LiH₃⁵⁺ as a centred triangle: a lower bound from the local energy of a combination of Slater functions

An electron moves around these fixed nuclei, with positions (x, y, z) in bohr:
  1: charge 3 at (0, 0, 0)
  2: charge 1 at (0.6, 0, 0)
  3: charge 1 at (−0.3, 0.52, 0)
  4: charge 1 at (−0.3, −0.52, 0)
E is the ground-state energy. In atomic units, without the constant repulsion between the nuclei, H = −∇²/2 + V, where V is the sum over the nuclei of −(charge)/(distance from the nucleus). Write Δ for ∇².
A variational calculation with many Gaussians gives E ≈ −9.245 (computed). The task is to prove a lower bound without a basis set.

Terms that are alike share a coefficient, and are written as sums:
  Σ is over all the nuclei
  Σ_A is over nucleus 1
  Σ_B is over nuclei 2, 3 and 4
  Σ_K is over the pairs (1, 2), (1, 3) and (1, 4), 0.60 apart
Inside a sum, a is the electron's distance from the first nucleus and b from the second. So |∇a| = 1 and Δa = 2/a, and c = ∇a·∇b is the cosine of the angle between the directions to the two nuclei. Also r² = x² + y² + z².

For a positive function P, which may have cusps but no kink across a surface, the local energy of φ = P is
  W = Hφ/φ = V − ΔP/(2P).
For any state ψ, integration by parts gives ⟨ψ|H − W|ψ⟩ = ∫|∇ψ − ψ∇φ/φ|²/2 ≥ 0, so E ≥ inf W (Barta's inequality). If P is a linear combination of fixed functions, W ≥ a given bound is one linear constraint on the coefficients for each point, so the best bound comes from linear programs, and needs no integrals. Only a few constraints are active. Adding a multiple of f to P changes W at the rate ((V − W)f − Δf/2)/P. The sum of these rates, weighted by the active constraints' Lagrange multipliers, is the rate at which the best bound starts to change, so it gives the coefficient's sign. The exception is an f that outgrows P far away, as a negative coefficient would then make P negative. Limits are for ε → 0⁺. Where W diverges, the constraint is that its leading coefficient is not negative, and the rates are those of that coefficient. The rates use the printed coefficients. Multipliers and optimized values are only computed. The multipliers add up to 1, apart from those where W diverges, and negligible ones are left out. “Proved” means that P > 0 and W ≥ the bound were verified for all configurations by interval arithmetic on boxes, with 1/r as a coordinate far away, and with each pole bounded through its coefficient. Proved bounds are rounded down, and the gaps and their percentages come from the bounds and E as printed.

Far away, W tends to −k²/2 if P falls off as exp(−kr), so the bound can only approach E if k ≤ √(−2E) ≈ 4.30. Start with equal orbitals on all the nuclei, P = Σ(exp(−3.6a)). At a nucleus, W has a pole with coefficient 3.6/P minus the charge. For one nucleus of each kind:
  nucleus 1: P ≈ 1.346, coefficient −0.325
  nucleus 2: P ≈ 1.163, coefficient 2.095
A negative pole leaves W unbounded below, so this gives no bound.

Each new term comes from a scan of simple ones, with exponents and constants sized from the variational calculation. Every candidate in turn is added, with all the coefficients roughly optimized, and is set aside if that fails or makes them very large. One of the rest is picked by how close its bound comes to the computed E, with a penalty for a long formula. The other candidates shown are sampled afterwards, favouring those that gain, but leaving out any that beat it or nearly tie. Pairs of the candidates shown are tried too, though some may be skipped. A pair is kept only if it looks clearly better than those tried that include the term picked and have no tiny coefficient. The search also tries dropping a term that it added earlier. These tries are reported only when they are adopted.

Round 1. About 60 candidates are tried for a term βf, including these:
  f = r² exp(−3.6√(0.2 + r²)), Δf = (6 + 12.96r⁴/(0.2 + r²) + 3.6r⁴/((0.2 + r²)√(0.2 + r²)) − 25.2r²/√(0.2 + r²)) exp(−3.6√(0.2 + r²)). It outgrows P far away, so β ≥ 0.
  f = Σ_B(exp(−3.6a)), Δf = Σ_B((12.96 − 7.2/a) exp(−3.6a)).
  f = Σ_B(a² exp(−3.6a)), Δf = Σ_B((6 − 21.6a + 12.96a²) exp(−3.6a)). It outgrows P far away, so β ≥ 0.
  f = r² exp(−3.6√(0.5 + r²)), Δf = (6 + 12.96r⁴/(0.5 + r²) + 3.6r⁴/((0.5 + r²)√(0.5 + r²)) − 25.2r²/√(0.5 + r²)) exp(−3.6√(0.5 + r²)). It outgrows P far away, so β ≥ 0.
  f = Σ_K(exp(−3.6a)/(1 + b)), Δf = Σ_K((−7.2/(a(1 + b)) + 12.96/(1 + b) − 2/(b(1 + b)²) + 7.2c/(1 + b)² + 2/(1 + b)³) exp(−3.6a)).
  f = Σ_K(exp(−3.6a)/(0.5 + b)), Δf = Σ_K((−7.2/(a(0.5 + b)) + 12.96/(0.5 + b) − 2/(b(0.5 + b)²) + 7.2c/(0.5 + b)² + 2/(0.5 + b)³) exp(−3.6a)).
With all the coefficients optimized again:
  f | best β | bound
  r² exp(−3.6√(0.2 + r²)) | no bound
  Σ_B(exp(−3.6a)) | −0.83 | −10.7
  Σ_B(a² exp(−3.6a)) | no bound
  r² exp(−3.6√(0.5 + r²)) | no bound
  Σ_K(exp(−3.6a)/(1 + b)) | 5.7 | −10.3
  Σ_K(exp(−3.6a)/(0.5 + b)) | 2.2 | −10.5
Keep Σ_K(exp(−3.6a)/(1 + b)), so that P = Σ(exp(−3.6a)) + β Σ_K(exp(−3.6a)/(1 + b)).
With β = 6, E ≥ −10.29 is proved, which leaves a gap of 1.0 to the computed E.
At the optimum, the active constraint is:
  (1) (0.26, 0.44, 0), 0.51 from nucleus 1: multiplier 1

Round 2. About 55 candidates are tried for a term γf, including these:
  f = Σ_K((a + b)² exp(−1.8a − 1.8b)), Δf = Σ_K((4(a + b)/a − 3.6(a + b)²/a + 4(a + b)/b − 3.6(a + b)²/b + 4(1 + c) − 14.4(1 + c)(a + b) + 6.48(1 + c)(a + b)²) exp(−1.8a − 1.8b)). It outgrows P far away, so γ ≥ 0.
  f = Σ_B(exp(−3.6a)/(1 + a)), Δf = Σ_B((−7.2/(a(1 + a)) + 12.96/(1 + a) − 2/(a(1 + a)²) + 7.2/(1 + a)² + 2/(1 + a)³) exp(−3.6a)).
  f = Σ_K(exp(−2.88a − 0.72b)), Δf = Σ_K((−5.76/a − 1.44/b + 0.5184(17 + 8c)) exp(−2.88a − 0.72b)).
  f = Σ_K(exp(−1.8a − 1.8b)/(a + b)), Δf = Σ_K((−3.6/(a(a + b)) − 3.6/(b(a + b)) + 6.48(1 + c)/(a + b) − 2/(a(a + b)²) − 2/(b(a + b)²) + 7.2(1 + c)/(a + b)² + 4(1 + c)/(a + b)³) exp(−1.8a − 1.8b)).
  f = Σ_K((b − a) exp(−3.6b)), Δf = Σ_K((−2/a + 2/b − 14.4 + 7.2a/b − 12.96a + 12.96b + 7.2c) exp(−3.6b)).
With all the coefficients optimized again:
  f | rate at (1) | best γ | bound
  Σ_K((a + b)² exp(−1.8a − 1.8b)) | 0.49 | 0.43 | −10.18
  Σ_B(exp(−3.6a)/(1 + a)) | −0.16 | −0.62 | −10.11
  Σ_K(exp(−2.88a − 0.72b)) | 0.23 | 5.2 | −9.56
  Σ_K(exp(−1.8a − 1.8b)/(a + b)) | −0.26 | −0.22 | −10.22
  Σ_K((b − a) exp(−3.6b)) | 0.30 | 0.77 | −9.99
Keep Σ_K(exp(−2.88a − 0.72b)), so that P = Σ(exp(−3.6a)) + β Σ_K(exp(−3.6a)/(1 + b)) + γ Σ_K(exp(−2.88a − 0.72b)).
With γ = 5 and β = 1.5, E ≥ −9.57 is proved, which leaves a gap of 0.33.
At the optimum, the active constraints are:
  (1) (0.37, 0.17, 0), 0.29 from nucleus 2: multiplier 1
  (2) (ε, 0, 0), on nucleus 1: the coefficient of 1/ε in W, multiplier 0.66

Round 3. So far k = 3.6. Try other values in P = Σ(exp(−ka)) + β Σ_K(exp(−ka)/(1 + b)) + γ Σ_K(exp(−0.8ka − 0.2kb)), optimizing the coefficients for each:
  k = 3: −9.541
  k = 3.4: −9.593
  k = 3.6: −9.559
  k = 3.7: −9.536
  k = 4: −9.567
  k = 4.3: −9.998
Keep k = 3.7, so that P = Σ(exp(−3.7a)) + β Σ_K(exp(−3.7a)/(1 + b)) + γ Σ_K(exp(−2.96a − 0.74b)).
With γ = 6 and β = 0.6, E ≥ −9.54 is proved, which leaves a gap of 0.30.
At the optimum, the active constraints are:
  (1) (0.38, 0.2, 0), 0.30 from nucleus 2: multiplier 1
  (2) (ε, 0, 0), on nucleus 1: the coefficient of 1/ε in W, multiplier 0.81

Round 4. About 55 candidates are tried for a term δf, including these:
  f = Σ_K(exp(−1.85a − 1.85b)), Δf = Σ_K((−3.7/a − 3.7/b + 6.845(1 + c)) exp(−1.85a − 1.85b)).
  f = Σ_K(exp(−0.74a − 2.96b)), Δf = Σ_K((−1.48/a − 5.92/b + 0.5476(17 + 8c)) exp(−0.74a − 2.96b)).
  f = Σ_K((b − a) exp(−3.7b)), Δf = Σ_K((−2/a + 2/b − 7.4(b − a)/b + 7.4(c − 1) + 13.69(b − a)) exp(−3.7b)).
With all the coefficients optimized again:
  f | rates at (1), (2) | weighted sum | best δ | bound
  Σ_K(exp(−1.85a − 1.85b)) | 0.22, −0.081 | 0.15 | 1.6 | −9.442
  Σ_K(exp(−0.74a − 2.96b)) | 0.23, −0.082 | 0.16 | 4.4 | −9.432
  Σ_K((b − a) exp(−3.7b)) | 0.30, −0.019 | 0.28 | 0.47 | −9.420
Keep Σ_K((b − a) exp(−3.7b)), so that P = Σ(exp(−3.7a)) + β Σ_K(exp(−3.7a)/(1 + b)) + γ Σ_K(exp(−2.96a − 0.74b)) + δ Σ_K((b − a) exp(−3.7b)).
With δ = 0.47, γ = 6 and β = 0.7, E ≥ −9.425 is proved, which leaves a gap of 0.18.

Round 5. About 50 candidates are tried for a term ηf, including these:
  f = Σ_K((a − b)² exp(−1.85a − 1.85b)), Δf = Σ_K((4(a − b)/a − 3.7(a − b)²/a − 4(a − b)/b − 3.7(a − b)²/b + 4(1 − c) + 6.845(1 + c)(a − b)²) exp(−1.85a − 1.85b)).
  f = r² exp(−3.7√(0.2 + r²)), Δf = (6 + 13.69r⁴/(0.2 + r²) + 3.7r⁴/((0.2 + r²)√(0.2 + r²)) − 25.9r²/√(0.2 + r²)) exp(−3.7√(0.2 + r²)). It outgrows P far away, so η ≥ 0.
  f = Σ_A(exp(−6a)), Δf = Σ_A((36 − 12/a) exp(−6a)).
  f = exp(−6√(0.5 + r²)), Δf = (36r²/(0.5 + r²) + 6r²/((0.5 + r²)√(0.5 + r²)) − 18/√(0.5 + r²)) exp(−6√(0.5 + r²)).
  f = Σ_B(a exp(−3.7a)), Δf = Σ_B((2/a − 14.8 + 13.69a) exp(−3.7a)). It outgrows P far away, so η ≥ 0.
  f = exp(−3.7√(0.2 + r²)), Δf = (13.69r²/(0.2 + r²) + 3.7r²/((0.2 + r²)√(0.2 + r²)) − 11.1/√(0.2 + r²)) exp(−3.7√(0.2 + r²)).
  f = Σ_K(b² exp(−3.7a)), Δf = Σ_K((6 − 7.4b²/a + 13.69b² − 14.8bc) exp(−3.7a)). It outgrows P far away, so η ≥ 0.
With all the coefficients optimized again:
  f | best η | bound
  Σ_K((a − b)² exp(−1.85a − 1.85b)) | 0.10 | −9.418
  r² exp(−3.7√(0.2 + r²)) | no gain (meaning under about 1% of what is left to gain)
  Σ_A(exp(−6a)) | −0.056 | −9.418
  exp(−6√(0.5 + r²)) | 26 | −9.382
  Σ_B(a exp(−3.7a)) | no gain
  exp(−3.7√(0.2 + r²)) | 2.7 | −9.404
  Σ_K(b² exp(−3.7a)) | no gain
Keep exp(−6√(0.5 + r²)), so that P = Σ(exp(−3.7a)) + β Σ_K(exp(−3.7a)/(1 + b)) + γ Σ_K(exp(−2.96a − 0.74b)) + δ Σ_K((b − a) exp(−3.7b)) + η exp(−6√(0.5 + r²)).
With η = 26, δ = 0.57, γ = 3.8 and β = 1.42, E ≥ −9.385 is proved, which leaves a gap of 0.14.
At the optimum, the active constraints are:
  (1) (0.31, 0.39, 0), 0.49 from nucleus 2: multiplier 0.97
  (2) (0, 0, 0.11), 0.11 from nucleus 1: multiplier 0.02
  (3) (0.65, 0, 0), 0.050 from nucleus 2: multiplier 0.01
  (4) (ε, 0, 0), on nucleus 1: the coefficient of 1/ε in W, multiplier 1.1

Round 6. About 45 candidates are tried for a term ζf, including these:
  f = z² exp(−6√(0.5 + r²)), Δf = (2 + 36r²z²/(0.5 + r²) + 6r²z²/((0.5 + r²)√(0.5 + r²)) − 42z²/√(0.5 + r²)) exp(−6√(0.5 + r²)).
  f = Σ_A(exp(−3.7a)/(0.5 + a)), Δf = Σ_A((−7.4/(a(0.5 + a)) + 13.69/(0.5 + a) − 2/(a(0.5 + a)²) + 7.4/(0.5 + a)² + 2/(0.5 + a)³) exp(−3.7a)).
  f = Σ_A(a exp(−6a)), Δf = Σ_A((2/a − 24 + 36a) exp(−6a)).
  f = Σ_B(exp(−10a)), Δf = Σ_B((100 − 20/a) exp(−10a)).
  f = Σ_K((a − b) exp(−3.7a)), Δf = Σ_K((2/a − 7.4(a − b)/a − 2/b + 7.4(c − 1) + 13.69(a − b)) exp(−3.7a)).
With all the coefficients optimized again:
  f | rates at (1), (2), (3), (4) | weighted sum | best ζ | bound
  z² exp(−6√(0.5 + r²)) | −0.0022, −0.0015, −0.0015, 0 | −0.0022 | −16 | −9.351
  Σ_A(exp(−3.7a)/(0.5 + a)) | −0.21, 1.3, −0.81, 0.46 | 0.32 | 0.10 | −9.379
  Σ_A(a exp(−6a)) | 0.0084, −0.097, −0.12, −0.085 | −0.088 | −0.081 | −9.380
  Σ_B(exp(−10a)) | −0.12, −0.045, 39, −0.0019 | 0.27 | 0.029 | −9.378
  Σ_K((a − b) exp(−3.7a)) | 0.24, −1.5, 1.0, −0.36 | −0.18 | −0.60 | −9.358
Keep z² exp(−6√(0.5 + r²)), so that P = Σ(exp(−3.7a)) + β Σ_K(exp(−3.7a)/(1 + b)) + γ Σ_K(exp(−2.96a − 0.74b)) + δ Σ_K((b − a) exp(−3.7b)) + η exp(−6√(0.5 + r²)) + ζz² exp(−6√(0.5 + r²)).
With ζ = −15.6, η = 27, δ = 0.55, γ = 4 and β = 1.45, E ≥ −9.353 is proved, which leaves a gap of 0.11.

In all, P = Σ(exp(−3.7a)) + 1.45 Σ_K(exp(−3.7a)/(1 + b)) + 4 Σ_K(exp(−2.96a − 0.74b)) + 0.55 Σ_K((b − a) exp(−3.7b)) + 27 exp(−6√(0.5 + r²)) − 15.6z² exp(−6√(0.5 + r²))
gives E ≥ −9.353. The gap is 1.2% of the binding energy, −E.